Classical Heisenberg spins on the stuffed honeycomb lattice, with J₁, J₁′, J₂′ and J₃

The infinite stuffed honeycomb lattice consists of the integer points (x, y), of type A where x − y is divisible by 3 and B elsewhere, with metric R² = x² + xy + y². Each site has a classical unit vector S in three dimensions, and H = Σ J Sᵢ·Sⱼ, counting each pair once, with couplings labelled by symmetry class.

class | R² | example | pairs per site
1 | 1 | (0,0) to (1,0), A–B | 2
1′ | 1 | (1,0) to (0,1), B–B | 1
2′ | 3 | (0,0) to (1,1), A–A | 1
3 | 4 | (0,0) to (2,0), A–B | 2

Bound the ground-state energy per site, E₀, for (J₁, J₁′, J₂′, J₃) = (−4, 1, 3, −3), (12, −12, 5, −12), (−3, 1, 1, 1) and (6, −5, −2, −4).

Decimal bounds are rounded outwards (lower ones down, upper ones up). Gaps come from the printed bounds.

The Luttinger–Tisza method relaxes |S| = 1 on every site to ⟨|S|²⟩ = 1 on average. The energy is then a quadratic form in Fourier modes, so E₀ ≥ min λ(k), where λ is the lowest eigenvalue of Λ = ½ Σ J e^(ik·r), summed over the separations r from one sublattice to another. Here k·r = ux + vy, and the sublattices are those of (0,0), (0,1) and (1,0). The nonzero upper entries are
Λ₁₁ = J₂′(cos(2u−v) + cos(u+v) + cos(u−2v))
Λ₁₂ = (1/2)J₁(e^(i(u−v)) + e^(iv) + e^(−iu)) + (1/2)J₃(e^(2iu) + e^(−2iv) + e^(i(−2u+2v)))
Λ₁₃ = (1/2)J₁(e^(iu) + e^(−iv) + e^(i(−u+v))) + (1/2)J₃(e^(i(2u−2v)) + e^(2iv) + e^(−2iu))
Λ₂₃ = (1/2)J₁′(e^(i(u−v)) + e^(iv) + e^(−iu))

Symmetric points of the zone, with some exact eigenvalues, are:
k₁ = (0°, 0°): −3J₁′/2, and two more
k₂ = (120°, 0°): −3J₂′/2, 0 (×2)
k₃ = (120°, 60°): J₁′/2, and two more

For (−4, 1, 3, −3), in terms of each class's mean C = ⟨Sᵢ·Sⱼ⟩, the energy per site is E = −8C₁ + C₁′ + 3C₂′ − 6C₃ ≥ −18. A squared sum of the spins a, b, c, … of a cluster is never negative, and averaging it over the cluster's symmetry images constrains these means. Brackets give the classes of its pairs. Elaborate squares can do better than simple ones, but are listed only where they match the best bound from λ.
On the right triangle a (0,0), b (2,0), c (1,1) [bc in class 1; ac in 2′; ab in 3], ⟨|a − 2b + c|²⟩ = 6 − 4C₁ + 2C₂′ − 4C₃, so L₁ = 3 − 2C₁ + C₂′ − 2C₃ ≥ 0.
On the 4-site cluster a (0,0), b (1,0), c (2,0), d (1,1) [ab, bd, cd in 1; bc in 1′; ad in 2′; ac in 3], ⟨|a − b − c + d|²⟩ = 4 − 6C₁ + 2C₁′ + 2C₂′ − 2C₃, so L₂ = 2 − 3C₁ + C₁′ + C₂′ − C₃ ≥ 0. So E + 10 = L₁ + 2L₂ + (1 − C₁′) + 2(1 − C₃) ≥ 0.
In floating point, λ = −10.0654, −9/2, −11/2 at the symmetric points. The least found is −10.0654, at k₁. That is weaker than the bound so far. The eigenvector at (0°, 0°) would need |S|² in about the ratio 1 : 0.82 : 0.82 on the sublattices.
Lyons and Kaplan fix ⟨|S|²⟩ on each type of site, so a shift of Λ’s diagonal that sums to zero costs unit spins nothing. Adding 2 on A and −1 on B lifts the least λ to −10, at k₁.
Collinear spins at azimuth k·r + φ on the site at r (one φ for each sublattice), with k = (0°, 0°), φ = (0°, 0°, 0°), all at polar angle 90° (as whenever none is given), have C = (1, 1, 1, 1) and E = −10. So E₀ = −10. Relative to the size of the upper bound, the gaps were 80% (bonds) and 0 (squares).

For (12, −12, 5, −12), E = 24C₁ − 12C₁′ + 5C₂′ − 24C₃ ≥ −65.
On a (0,0), b (1,0), c (1,1), d (−1,2) [ab, bc in 1; ac, ad, cd in 2′; bd in 3], L₃ = ⟨|a + 2b + c − d|²⟩ = 7 + 8C₁ − 2C₂′ − 4C₃ ≥ 0.
On (0,0), (1,0), (2,0) [ab in 1; bc in 1′; ac in 3], L₄ = ⟨|a + b − c|²⟩ = 3 + 2C₁ − 2C₁′ − 2C₃ ≥ 0.
On the centred triangle a (2,−1), b (0,0), c (1,0), d (1,1) [ac, bc, cd in 1; ab, ad, bd in 2′], ⟨|a + b + c + d|²⟩ = 4 + 6C₁ + 6C₂′, so L₅ = 2 + 3C₁ + 3C₂′ ≥ 0. So E + 1091/30 = (7/10)L₃ + 6L₄ + (32/15)L₅ + (46/5)(1 − C₃) ≥ 0.
Here λ = −18, −15/2, −33.8839 at the symmetric points. The least found is −33.8839, at k₃. A grid of N steps along each reciprocal period misses at most B(2π/N)²/8, where B sums bounds on Λ's second derivatives in those phases. With B = 100, the grids N = 8, 64, 8192 (refined only where needed, in interval arithmetic) each have the least λ = −33.88386, and so prove E₀ ≥ −41.6, −34.01, −33.8839. The eigenvector at (120°, 60°) would need |S|² = (1.74, 0.63, 0.63) on the sublattices.
Adding 499/25 on A and −499/50 on B lifts the least λ to −29.7687, at k = (53.9°, −53.9°). With B = 100, the grid N = 8192 has the least λ = −29.7687, and so proves E₀ ≥ −29.7688, in 0.1 s.
Coplanar spins with k = (53.9°, −53.9°), φ = (0°, −140.8°, 140.8°) have C = (−0.36529, −0.15827, −0.29962, 0.89179) and E ≤ −29.7687. So −29.7688 ≤ E₀ ≤ −29.7687. The gaps were 118% (bonds), 22% (squares), 14% (Luttinger–Tisza) and 0.00034% (Lyons–Kaplan, all from the grid and rounding).

For (−3, 1, 1, 1), E = −6C₁ + C₁′ + C₂′ + 2C₃ ≥ −10.
On the rhombus a (0,0), b (1,0), c (0,1), d (1,1) [ab, ac, bd, cd in 1; bc in 1′; ad in 2′], ⟨|a − b − c + d|²⟩ = 4 − 8C₁ + 2C₁′ + 2C₂′, so L₆ = 2 − 4C₁ + C₁′ + C₂′ ≥ 0.
On the sites of L₅, ⟨|a + b − c + d|²⟩ = 4 − 6C₁ + 6C₂′, so L₇ = 2 − 3C₁ + 3C₂′ ≥ 0.
On the rectangle a (2,−1), b (0,0), c (2,0), d (0,1) [ac, bd in 1; cd in a further class 2, with R² = 3; ab in 2′; ad, bc in 3], ⟨|b + c − a − d|²⟩ = 4 − 4C₁ − 2C₂′ + 4C₃ − 2C₂, so 2 − 2C₁ − C₂′ + 2C₃ − C₂ ≥ 0. On a (0,−1), b (−1,0), c (0,0), d (1,0), e (1,1), f (−1,2) [ac, bc, cd, de in 1; ab in 1′; ad in 2; ce, cf, ef in 2′; bf, df in 3; bd in a further class 3′, with R² = 4; ae, af, be in a further class 4, with R² = 7], ⟨|a + b − c + 2d − e + 2f|²⟩ = 12 − 12C₁ + 2C₁′ − 6C₂′ + 12C₃ + 4C₂ + 4C₃′, so 6 − 6C₁ + C₁′ − 3C₂′ + 6C₃ + 2C₂ + 2C₃′ ≥ 0. On a (0,0), b (1,0), c (2,0), d (0,1), e (2,1), f (−1,2), g (1,2) [ab, ad, df in 1; bc, bd, ce, eg in 1′; be, cd, cg, dg in 2; af in 2′; ac, bf, fg in 3; bg, de in 3′; ae, ag, cf, ef in 4], ⟨|2b + e + f − a − c − d − g|²⟩ = 10 − 4C₁ − 12C₁′ − 2C₂′ + 4C₃ + 10C₂ − 6C₃′, so 5 − 2C₁ − 6C₁′ − C₂′ + 2C₃ + 5C₂ − 3C₃′ ≥ 0. Adding these three with weights 16, 3 and 2 cancels C₂ and C₃′ and leaves 60 − 54C₁ − 9C₁′ − 27C₂′ + 54C₃ ≥ 0, or L₈ = 20 − 18C₁ − 3C₁′ − 9C₂′ + 18C₃ ≥ 0. So E + 14/3 = (7/6)L₆ + (1/9)L₇ + (1/18)L₈ + (1 + C₃) ≥ 0.
Here λ = −2.0584, −3/2, −5 at the symmetric points. The least found is −5, at k₃. That is weaker than the bound so far. The eigenvector at (−60°, 60°) would need |S|² = (1.588, 0.706, 0.706) on the sublattices.
Adding 7/3 on A and −7/6 on B lifts the least λ to −14/3, at k₃.
Collinear spins with k = (120°, 60°), φ = (0°, −60°, 60°) have C = (1/3, −1/3, −1/3, −1) and E = −14/3. So E₀ = −14/3. The gaps were 114% (bonds) and 0 (squares).

For (6, −5, −2, −4), E = 12C₁ − 5C₁′ − 2C₂′ − 8C₃ ≥ −27.
On the sites of L₂, ⟨|c + d − a − b|²⟩ = 4 + 2C₁ − 2C₁′ − 2C₂′ − 2C₃, so L₉ = 2 + C₁ − C₁′ − C₂′ − C₃ ≥ 0.
On the sites of L₄, ⟨|a + 2b − c|²⟩ = 6 + 4C₁ − 4C₁′ − 2C₃, so L₁₀ = 3 + 2C₁ − 2C₁′ − C₃ ≥ 0. So E + 55/4 = (7/8)L₃ + (15/8)L₄ + (1/4)L₉ + (1/2)L₁₀ ≥ 0.
Here λ = −11.0584, 0, −10.4804 at the symmetric points. The least found is −12.1991, at k = (62.4°, 31.2°). With B = 112/3, the grids N = 8, 64, 8192 have the least λ = −12.1945, −12.1974, −12.19907, and so prove E₀ ≥ −15.1, −12.243, −12.1991, in 0.1 s. The eigenvector there would need |S|² = (1.2094, 0.8953, 0.8953) on the sublattices.
Adding 17/10 on A and −17/20 on B lifts the least λ to −12.1111, at k = (30.6°, −30.6°). With B = 112/3, the grid N = 8192 has the least λ = −12.1111, and so proves E₀ ≥ −12.1112, in 0.1 s.
Coplanar spins with k = (30.6°, −30.6°), φ = (0°, −173.5°, 173.5°) have C = (−0.73504, 0.70496, 0.31239, −0.10737) and E ≤ −12.1111. So −12.1112 ≤ E₀ ≤ −12.1111. The gaps were 123% (bonds), 14% (squares), 0.73% (Luttinger–Tisza) and 0.00083% (Lyons–Kaplan, all from the grid and rounding).